Exactly solvable pieces for the spin-1/2 Heisenberg model on the bond-decorated hyperhoneycomb lattice, J = (1, 1/3)

Spins 1/2 sit on the infinite hyperhoneycomb lattice with an extra site on every bond. Its 3D cell has ten sites (A1 to A4, B1, B2, C1 to C4), and C1(0,−1,0) is C1 shifted by (0,−1,0) cells. Each cell's twelve bonds form two symmetry classes:
class 1, J₁ = 1: A1–B1, A2–B2, A3–B1, A4–B2 (making three-site paths)
class 2, J₂ = 1/3: A1–C1, A1–C2, A2–C1(0,−1,0), A2–C2, A3–C3(0,0,1), A3–C4(−1,0,1), A4–C3, A4–C4 (making chains)
H = Σ J Sᵢ·Sⱼ counts each bond once, with ħ = 1. Bound the ground-state energy per site, e.

Decimal bounds are rounded outwards (lower ones down, upper ones up). Gaps and percentages come from the printed numbers.

Let cₖ be the mean of ⟨S·S⟩ over class k. The classes have 2/5 and 4/5 bonds per site, so e = (2/5)c₁ + (4/15)c₂. An operator inequality on a small piece, averaged over its symmetry copies, constrains c₁ and c₂ in any state. Minimizing e under such constraints gives a lower bound. A piece's sites are numbered as listed, and a sum of spins shares its letter with its quantum number.

Single bonds allow −3/4 ≤ c₁, c₂ ≤ 1/4, so e ≥ −1/2, with the optimum c = (−3/4, −3/4).

Stars.
(a) On the two-arm star {B1, A1, A3}, K = S₂+S₃ and T = S₁+K give S₁·K = (1/2)T(T+1) − (1/2)K(K+1) − 3/8, with minimum −1 at (K, T) = (1, 1/2) (next 0 at (0, 1/2), then 1/2 at (1, 3/2)). Its two bonds of class 1 give 2c₁ ≥ −1, which the last optimum's −3/2 violates.
(b) On the three-arm star {A1, B1, C1, C2}, K = S₂+S₃+S₄ and T = S₁+K give S₁·K = (1/2)T(T+1) − (1/2)K(K+1) − 3/8, with minimum −5/4 at (K, T) = (3/2, 1) (next −3/4 at (1/2, 0), then 1/4 at (1/2, 1)). Its bonds 1–2 (class 1) and 1–3, 1–4 (class 2) give c₁ + 2c₂ ≥ −5/4, which the last optimum's −9/4 violates.
By (a) and (b), e = (2/15)(2c₁) + (2/15)(c₁ + 2c₂) ≥ −2/15 − 1/6 = −3/10, now at c = (−1/2, −3/8).

Trial states give upper bounds.
Put B1, B2, C1, C2, C3 and C4 down and A1, A2, A3 and A4 up in every cell. Then 4 of 4 and 8 of 8 bonds are antiparallel, so c = (−1/4, −1/4) and e ≤ −1/6 < −0.1666.
On each antiparallel bond, with i up and j down, now apply exp(−2iθ SˣᵢSʸⱼ), and write s = sin θ, u = cos θ. These gates commute, and a partner of spin S shortens a site's mean spin by u^(2S). Summing 2S over a site's partners gives m = 3 (A1, A2, A3, A4) and 2 (B1, B2, C1, C2, C3, C4). With g = uᵐ⁻¹, a gated bond's ⟨S·S⟩ is multiplied by gᵢgⱼ + s(gᵢ + gⱼ):
  c₁ = −(1/4)u³ − (1/4)su − (1/4)su²
  c₂ = −(1/4)u³ − (1/4)su − (1/4)su²
At s = 0.43, c ≈ (−0.36865, −0.36865) and e ≤ −0.2457.
Or isolate the two-arm stars {A1, C1, C2} and {A4, C3, C4} and the bonds {A2, B2} and {A3, B1}, repeated in every cell. Rotation-averaged ground states make all other bonds vanish. On {A1, C1, C2}, K = S₂+S₃ and T = S₁+K give (1/3)S₁·K = (1/6)T(T+1) − (1/6)K(K+1) − 1/8, with minimum −1/3 at (K, T) = (1, 1/2). So e ≤ (−2 × 1/3 − 2 × 3/4)/10 = −13/60 < −0.2166.

Each row keeps the pieces above it, except in the last column. Gaps run from the exact fractions above to the −0.2457 of the gated state, relative to its magnitude.
pieces added | inequalities kept for these pieces (the strongest for each left side) | e ≥ | gap | e ≥ from these and single bonds
single bonds | 4 | −0.5000 | 104% | −0.5000
stars | 4 | −0.3000 | 22% | −0.3000
Of the inequalities kept in all rows together, two aren't printed above, as no bound in the table needs them.

So −0.3000 ≤ e ≤ −0.2457. The gated state leaves slack 0.2627 in (a) and 0.1441 in (b). Multiplied by 2/15 and 2/15, that is 65% and 35% of the gap of 0.0543. With e ≤ −0.2457, the inequalities above force −0.500 ≤ c₁ ≤ −0.296; −0.477 ≤ c₂ ≤ −0.171. Separable pairs have c₁ ≥ −1/4, so there are entangled bonds in class 1.

Varying J₂ alone also uses:
  2c₂ ≥ −1, from equal weights on the two-arm star {A1, C1, C2}
The bound is then a broken line:
J₂ | optimal c | e ≥
0 to 1 | (−1/2, −3/8) | −1/5 − (3/10)J₂
1 to 2 | (−1/4, −1/2) | −1/10 − (2/5)J₂